BH⁵⁺ at a bond length of 0.4: bounding the electron's mean position along the axis from both sides by a moment bootstrap

An electron moves around two fixed nuclei on the z axis: A, of charge 5, at z = −0.2, and B, of charge 1, at z = 0.2. The boron nucleus is A, not B. The electron's distances are a from A and b from B. E is the ground-state energy. In atomic units, without the constant Coulomb energy between A and B,
  H = −∇²/2 + V, with V = −5/a − 1/b.
Take it as known from a trial state that E ≤ −14.9383. The trial state's other means are not bounds, however. The task is to bound the electron's mean position along the axis in the exact state, without a basis set.

The configurations are |a − b| ≤ 0.4 ≤ a + b. Let c = (a² + b² − 0.16)/(2ab), the cosine of the angle between the directions to A and B. The lowest state is unique and has no nodes, so it is a function of a and b. With Δ = ∇²,
  |∇a|² = 1, |∇b|² = 1, ∇a·∇b = c, Δa = 2/a, Δb = 2/b.
The quantity to bound is the mean of O = 5a²/4 − 5b²/4. In the trial state, which comes from a large variational calculation, this mean is about −0.175 (computed).

Let ψ be the lowest state, ⟨X⟩ the mean of X with weight |ψ|², and g = ∇ ln ψ. For any function f, ⟨f(H − E)⟩ = 0, which after integrating by parts reads
  ⟨f|g|²/2 + f(V − E) − Δf/4⟩ = 0.
For any vector field Y, integrating by parts gives
  ⟨Y·g + div Y/2⟩ = 0,
where div(h∇v) = ∇h·∇v + hΔv. Here Y and ∇f must stay bounded near the charges, have no jumps, and grow at most like a power, so that no boundary term is left. The bootstrap keeps a few of these identities, forgets that they come from a wave function, and allows any probability distribution of the configuration and of g that satisfies them. The bound is the most extreme mean of any allowed distribution. An identity that this distribution already satisfies can't improve it alone. One that it violates may not either, if other distributions tie with it. To prove a bound, add the identities with multipliers, so that f and Y become sums. Completing the square in g gives
  ⟨f(V − E) − Δf/4 + div Y/2 − |Y|²/(2f)⟩ ≤ 0, provided that f ≥ 0.
As f ≥ 0, this stays true with E raised to −14.9383. Call the function in these brackets U. Then if O + U ≥ C everywhere, ⟨O⟩ ≥ C, and if O − U ≤ C everywhere, ⟨O⟩ ≤ C. “Proved” means that this was verified rigorously for all configurations by Bernstein subdivision. Proved bounds are rounded outwards. Limits are for ε → 0⁺, and a vanishing probability can still add to a mean that is large there. The distributions are rounded, so they meet even the kept identities only to within about 3% of their terms.

Each round scans a list of 26 simple identities (27 for the upper bound) for single additions, taking each f with its matching Y. It also looks for groups, by adding all the identities up to some degree and, if they gain, dropping the least useful in turn. It sets aside additions that gain too little, are numerically doubtful, or would bring more than 6 new identities or 14 in all. Of the rest it keeps the one with the largest estimate of ln(old gap/new gap)/(n + 1), even if another has a better bound. Here n is the number of identities added, and the gap is to the trial state's mean of O. Any other additions shown are picked afterwards, and only if their bounds are worse and don't nearly tie. The tests on the distributions also come afterwards, and play no part in the choice.

First the lower bound. Start with (1), (2) and (3):
  (1) f = 1: ⟨|g|²⟩/2 − 5⟨1/a⟩ − ⟨1/b⟩ − E = 0.
  (2) Y = ∇a: ⟨∇a·g⟩ + ⟨1/a⟩ = 0.
  (3) Y = ∇b: ⟨∇b·g⟩ + ⟨1/b⟩ = 0.
No bound is found with these alone, so the search first adds (4), (5) and (6):
  (4) f = b: ⟨b|g|²⟩/2 − ⟨1/b⟩/2 − 1 − 5⟨b/a⟩ − E⟨b⟩ = 0.
  (5) Y = b∇a: ⟨b∇a·g⟩ + ⟨b/a⟩ + ⟨c⟩/2 = 0.
  (6) Y = b∇b: ⟨b∇b·g⟩ + 3/2 = 0.
With f = 0.0152 + 0.145b and Y = (0.1 + 0.7b)∇a + (0.1 − 0.12b)∇b, ⟨O⟩ ≥ −0.271 is proved.
The allowed distribution with the smallest ⟨O⟩ is about this one (computed), which no wave function has:
  probability 0.88 at a = 0.17, b = 0.428 (on the side of A), with g = −5.17∇a − 0.63∇b
  probability 0.086 at a = 0.45, b = 0.85 (on the axis, on the side of A), with g = −5.02∇a + 0.014∇b
  probability 0.034 at a = 0.447, b = 0.047 (on the axis, on the side of B), with g = −6.04∇a − 4.29∇b
  probability 0.051ε at a = 1/ε, b = 1/ε + 0.4 (far away, on the axis, on the side of A), with g = −4.83∇a + 0.83∇b

Round 1. Some of the candidate identities, tested on this distribution with E = −14.9383:
  (7) f = b²: ⟨b²|g|²⟩/2 − 3/2 − 5⟨b²/a⟩ − ⟨b⟩ − E⟨b²⟩ = 0.
    Here the left side tends to +∞.
  (8) Y = b²∇a: ⟨b²∇a·g⟩ + ⟨b²/a⟩ + ⟨bc⟩ = 0.
    Here the left side tends to −∞.
  (9) Y = b²∇b: ⟨b²∇b·g⟩ + 2⟨b⟩ = 0.
    Here the left side tends to −∞.
  (10) f = ab²: ⟨ab²|g|²⟩/2 − 3⟨a⟩/2 − ⟨b²/a⟩/2 − ⟨ab⟩ − 5⟨b²⟩ − ⟨bc⟩ − E⟨ab²⟩ = 0.
    Here the left side tends to +∞.
  (11) Y = ab²∇a: ⟨ab²∇a·g⟩ + 3⟨b²⟩/2 + ⟨abc⟩ = 0.
    Here the left side tends to −∞.
  (12) Y = ab²∇b: ⟨ab²∇b·g⟩ + 2⟨ab⟩ + ⟨b²c⟩/2 = 0.
    Here the left side tends to −∞.
  (13) Y = a∇a: ⟨a∇a·g⟩ + 3/2 = 0.
    Here the left side is −1.36 + 1.50 ≈ 0.14.
  (14) f = a: ⟨a|g|²⟩/2 − ⟨1/a⟩/2 − 5 − ⟨a/b⟩ − E⟨a⟩ = 0.
    Here the left side is 3.91 − 2.72 − 5.00 − 0.72 + 3.80 ≈ −0.73.
  (15) Y = a∇b: ⟨a∇b·g⟩ + ⟨a/b⟩ + ⟨c⟩/2 = 0.
    Here the left side is −0.926 + 0.718 + 0.217 ≈ 0.009.
Adding identities to those kept so far would give (computed):
  (7), (8) and (9): ⟨O⟩ ≥ −0.265
  (10), (11) and (12): ⟨O⟩ ≥ −0.231
  (13): ⟨O⟩ ≥ −0.267
  (13), (14) and (15): ⟨O⟩ ≥ −0.258
  (15): no gain (meaning under about 1% of what is left to gain)
Keep (10), (11) and (12). Leaving one of them out would give, for example (computed):
  (10) and (12) alone: ⟨O⟩ ≥ −0.268
  (10) and (11) alone: ⟨O⟩ ≥ −0.264
With f = 0.0095 + 0.12b + 0.026ab² and Y = (0.05 + 0.6b + 0.6ab²)∇a + (0.07 − 0.05b − 0.46ab²)∇b, ⟨O⟩ ≥ −0.233 is proved.
The allowed distribution with the smallest ⟨O⟩ is about this one (computed), which no wave function has:
  probability 0.812 at a = 0.203, b = 0.421 (on the side of A), with g = −5.32∇a − 0.53∇b
  probability 0.18 at a = 0.49, b = 0.81 (on the side of A), with g = −6.33∇a + ∇b
  probability 0.008 at a = 0.411, b = 0.011 (on the axis, on the side of B), with g = −5.23∇a − 6.42∇b
  probability 1.1ε at a = ε, b = 0.4 + ε (at A), with g = −5.04∇a − 0.87∇b
  probability 0.0023ε³ at a = 1/ε + 0.4, b = 1/ε (far away, on the axis, on the side of B), with g = −23.1∇a + 17.7∇b

Round 2. Some of the candidate identities, tested on this distribution with E = −14.9383:
  (16) f = ab: ⟨ab|g|²⟩/2 − ⟨a/b⟩/2 − ⟨b/a⟩/2 − ⟨a⟩ − 5⟨b⟩ − ⟨c⟩/2 − E⟨ab⟩ = 0.
    Here the left side is 2.11 − 0.40 − 1.21 − 0.26 − 2.44 − 0.23 + 2.10 ≈ −0.33.
  (17) Y = ab∇a: ⟨ab∇a·g⟩ + 3⟨b⟩/2 + ⟨ac⟩/2 = 0.
    Here the left side is −0.768 + 0.732 + 0.071 ≈ 0.035.
  (18) Y = ab∇b: ⟨ab∇b·g⟩ + 3⟨a⟩/2 + ⟨bc⟩/2 = 0.
    Here the left side is −0.511 + 0.384 + 0.126 ≈ −0.001.
  (13) as above.
    Here the left side is −1.42 + 1.50 ≈ 0.08.
  (14) as above.
    Here the left side is 4.03 − 2.74 − 5.00 − 0.80 + 3.83 ≈ −0.68.
  (15) as above.
    Here the left side is −0.855 + 0.799 + 0.226 ≈ 0.170.
  (7) as above.
    Here the left side is 3.93 − 1.50 − 5.63 − 0.49 + 3.91 ≈ 0.22.
  (8) as above.
    Here the left side is −1.43 + 1.13 + 0.25 ≈ −0.05.
  (9) as above.
    Here the left side is −0.913 + 0.975 ≈ 0.062.
Adding identities to those kept so far would give (computed):
  (16), (17) and (18): ⟨O⟩ ≥ −0.194
  (13): ⟨O⟩ ≥ −0.229
  (13), (14) and (15): ⟨O⟩ ≥ −0.198
  (7), (8) and (9): ⟨O⟩ ≥ −0.223
  (18): no gain
Keep (16), (17) and (18). Leaving one of them out would give, for example (computed):
  (16) and (17) alone: ⟨O⟩ ≥ −0.195
  (16) and (18) alone: ⟨O⟩ ≥ −0.214
With f = 0.11839 + 0.166b − 0.48ab + 0.493ab² and Y = (0.628 + 0.6b − 2ab + 2.3ab²)∇a + (0.107 − 0.13b + 0.1ab + 0.3ab²)∇b, ⟨O⟩ ≥ −0.1943 is proved.
One more round was tried, but did not end in a better proved bound.

Now the upper bound. Start with (1), (2) and (3).
No bound is found with these alone, so the search first adds (19), (20) and (21):
  (19) f = a²: ⟨a²|g|²⟩/2 − 3/2 − ⟨a²/b⟩ − 5⟨a⟩ − E⟨a²⟩ = 0.
  (20) Y = a²∇a: ⟨a²∇a·g⟩ + 2⟨a⟩ = 0.
  (21) Y = a²∇b: ⟨a²∇b·g⟩ + ⟨a²/b⟩ + ⟨ac⟩ = 0.
With f = 0.2434 + 0.035a² and Y = (1.23 − 0.9a²)∇a + (0.09 + a²)∇b, ⟨O⟩ ≤ −0.053 is proved.
The allowed distribution with the largest ⟨O⟩ is about this one (computed), which no wave function has:
  probability 0.724 at a = 0.297, b = 0.333 (on the side of A), with g = −4.67∇a − 0.72∇b
  probability 0.23 at a = 0.095, b = 0.495 (on the axis, on the side of A), with g = −5.01∇a − 0.41∇b
  probability 0.046 at a = 1.07, b = 0.74 (on the side of B), with g = −0.7∇a − 4.36∇b

Round 1. Some of the candidate identities, tested on this distribution with E = −14.9383:
  (4) as above.
    Here the left side is 5.0 − 1.4 − 1.0 − 10.2 + 5.8 ≈ −1.8.
  (5) as above.
    Here the left side is −1.94 + 2.04 + 0.21 ≈ 0.31.
  (13) as above.
    Here the left side is −1.40 + 1.50 ≈ 0.10.
  (18) as above.
    Here the left side is −0.360 + 0.429 + 0.097 ≈ 0.166.
Adding identities to those kept so far would give (computed):
  (4): ⟨O⟩ ≤ −0.131
  (5): ⟨O⟩ ≤ −0.125
  (13): ⟨O⟩ ≤ −0.070
  (18): ⟨O⟩ ≤ −0.108
Keep (4). With f = 0.1252 − 0.058b + 0.1072a² and Y = (0.51 − 0.03a²)∇a + (0.05 + 0.4a²)∇b, ⟨O⟩ ≤ −0.13 is proved.
The allowed distribution with the largest ⟨O⟩ is about this one (computed), which no wave function has:
  probability 0.68 at a = 0.3, b = 0.51 (on the side of A), with g = −4.82∇a − 0.82∇b
  probability 0.27 at a = 0.158, b = 0.333 (on the side of A), with g = −4.69∇a − 0.55∇b
  probability 0.05 at a = 1, b = 0.6 (on the axis, on the side of B), with g = −2.43∇a − 2.28∇b
  probability 1.1ε at a = ε, b = 0.4 + ε (at A), with g = −5∇a − 0.49∇b
  probability 0.47ε at a = 0.4 + ε, b = ε (at B), with g = −3.55∇a − 0.8∇b

Round 2. Some of the candidate identities, tested on this distribution with E = −14.9383:
  (6) as above.
    Here the left side is −1.42 + 1.50 ≈ 0.08.
  (14) as above.
    Here the left side is 3.94 − 2.56 − 5.00 − 0.80 + 4.43 ≈ 0.01.
  (13) as above.
    Here the left side is −1.52 + 1.50 ≈ −0.02.
  (15) as above.
    Here the left side is −0.991 + 0.799 + 0.205 ≈ 0.013.
  (7) as above.
    Here the left side is 3.06 − 1.50 − 4.87 − 0.47 + 3.36 ≈ −0.42.
  (8) as above.
    Here the left side is −1.16 + 0.97 + 0.22 ≈ 0.03.
  (9) as above.
    Here the left side is −0.744 + 0.933 ≈ 0.189.
  (5) as above.
    Here the left side is −2.40 + 2.20 + 0.21 ≈ 0.01.
Adding identities to those kept so far would give (computed):
  (6): ⟨O⟩ ≤ −0.133
  (13), (14) and (15): ⟨O⟩ ≤ −0.132
  (6), (7) and (8): ⟨O⟩ ≤ −0.142
  (7), (8) and (9): ⟨O⟩ ≤ −0.141
  (5): ⟨O⟩ ≤ −0.133
Keep (6), (7) and (8). Leaving one of them out would give, for example (computed):
  (6) and (8) alone: ⟨O⟩ ≤ −0.133
  (6) and (7) alone: ⟨O⟩ ≤ −0.135
With f = 0.0918 − 0.019b + 0.1076a² − 0.08b² and Y = (0.405 − 0.03a² − 0.3b²)∇a + (0.0356 − 0.02b + 0.4a²)∇b, ⟨O⟩ ≤ −0.141 is proved.
The allowed distribution with the largest ⟨O⟩ is about this one (computed), which no wave function has:
  probability 0.79 at a = 0.231, b = 0.402 (on the side of A), with g = −4.61∇a − 0.64∇b
  probability 0.16 at a = 0.29, b = 0.69 (on the axis, on the side of A), with g = −5.23∇a − 1.1∇b
  probability 0.05 at a = 1.1, b = 0.7 (on the axis, on the side of B), with g = −1.31∇a − 2.98∇b
  probability ε at a = ε, b = 0.4 + ε (at A), with g = −5∇a − 0.39∇b
  probability 0.53ε at a = 0.4 + ε, b = ε (at B), with g = −3.67∇a − 0.91∇b

Round 3. Some of the candidate identities, tested on this distribution with E = −14.9383:
  (15) as above.
    Here the left side is −0.895 + 0.812 + 0.222 ≈ 0.139.
  (18) as above.
    Here the left side is −0.515 + 0.426 + 0.120 ≈ 0.031.
  (13) as above.
    Here the left side is −1.41 + 1.50 ≈ 0.09.
Adding identities to those kept so far would give (computed):
  (15): ⟨O⟩ ≤ −0.151
  (18): no gain
  (13): ⟨O⟩ ≤ −0.146
Keep (15). With f = 0.13199 + 0.003b + 0.1052a² − 0.09b² and Y = (0.642 − 0.16a² − 0.3b²)∇a + (0.0296 + 0.13a − 0.014b + 0.43a²)∇b, ⟨O⟩ ≤ −0.15 is proved.
The allowed distribution with the largest ⟨O⟩ is about this one (computed), which no wave function has:
  probability 0.65 at a = 0.2, b = 0.37 (on the side of A), with g = −4.76∇a − 0.54∇b
  probability 0.23 at a = 0.345, b = 0.745 (on the axis, on the side of A), with g = −4.72∇a − 1.2∇b
  probability 0.095 at a = 0.8, b = 0.4 (on the axis, on the side of B), with g = −2.64∇a − 2.17∇b
  probability 0.025 at a = 0.024, b = 0.424 (on the axis, on the side of A), with g = −5.02∇a − 0.23∇b
  probability 0.27ε at a = 0.4 + ε, b = ε (at B), with g = −4.14∇a − ∇b

Round 4. Some of the candidate identities, tested on this distribution with E = −14.9383:
  (22) f = a²b: ⟨a²b|g|²⟩/2 − ⟨a²/b⟩/2 − 3⟨b⟩/2 − ⟨a²⟩ − 5⟨ab⟩ − ⟨ac⟩ − E⟨a²b⟩ = 0.
    Here the left side is 0.752 − 0.151 − 0.691 − 0.114 − 0.689 − 0.171 + 0.812 ≈ −0.252.
  (23) Y = a²b∇b: ⟨a²b∇b·g⟩ + 3⟨a²⟩/2 + ⟨abc⟩ = 0.
    Here the left side is −0.248 + 0.171 + 0.095 ≈ 0.018.
  (13) as above.
    Here the left side is −1.47 + 1.50 ≈ 0.03.
  (14) as above.
    Here the left side is 3.81 − 2.54 − 5.00 − 0.76 + 4.27 ≈ −0.22.
  (24) Y = a²b∇a: ⟨a²b∇a·g⟩ + 2⟨ab⟩ + ⟨a²c⟩/2 = 0.
    Here the left side is −0.284 + 0.276 + 0.046 ≈ 0.038.
Adding identities to those kept so far would give (computed):
  (13): ⟨O⟩ ≤ −0.1520
  (13) and (14): ⟨O⟩ ≤ −0.1524
  (22), (23) and (24): ⟨O⟩ ≤ −0.1663
Keep (22), (23) and (24). Leaving one of them out would give, for example (computed):
  (22) and (23) alone: ⟨O⟩ ≤ −0.1515
  (22) and (24) alone: ⟨O⟩ ≤ −0.1529
With f = 0.22919 + 0.002b + 0.1523a² − 0.17b² + 0.037a²b and Y = (1.11 − 0.308a² − 0.6b² + 1.3a²b)∇a + (0.0568 + 0.23a − 0.106b + 0.681a² − 1.1a²b)∇b, ⟨O⟩ ≤ −0.1659 is proved.

Together, −0.1943 ≤ ⟨O⟩ ≤ −0.1659.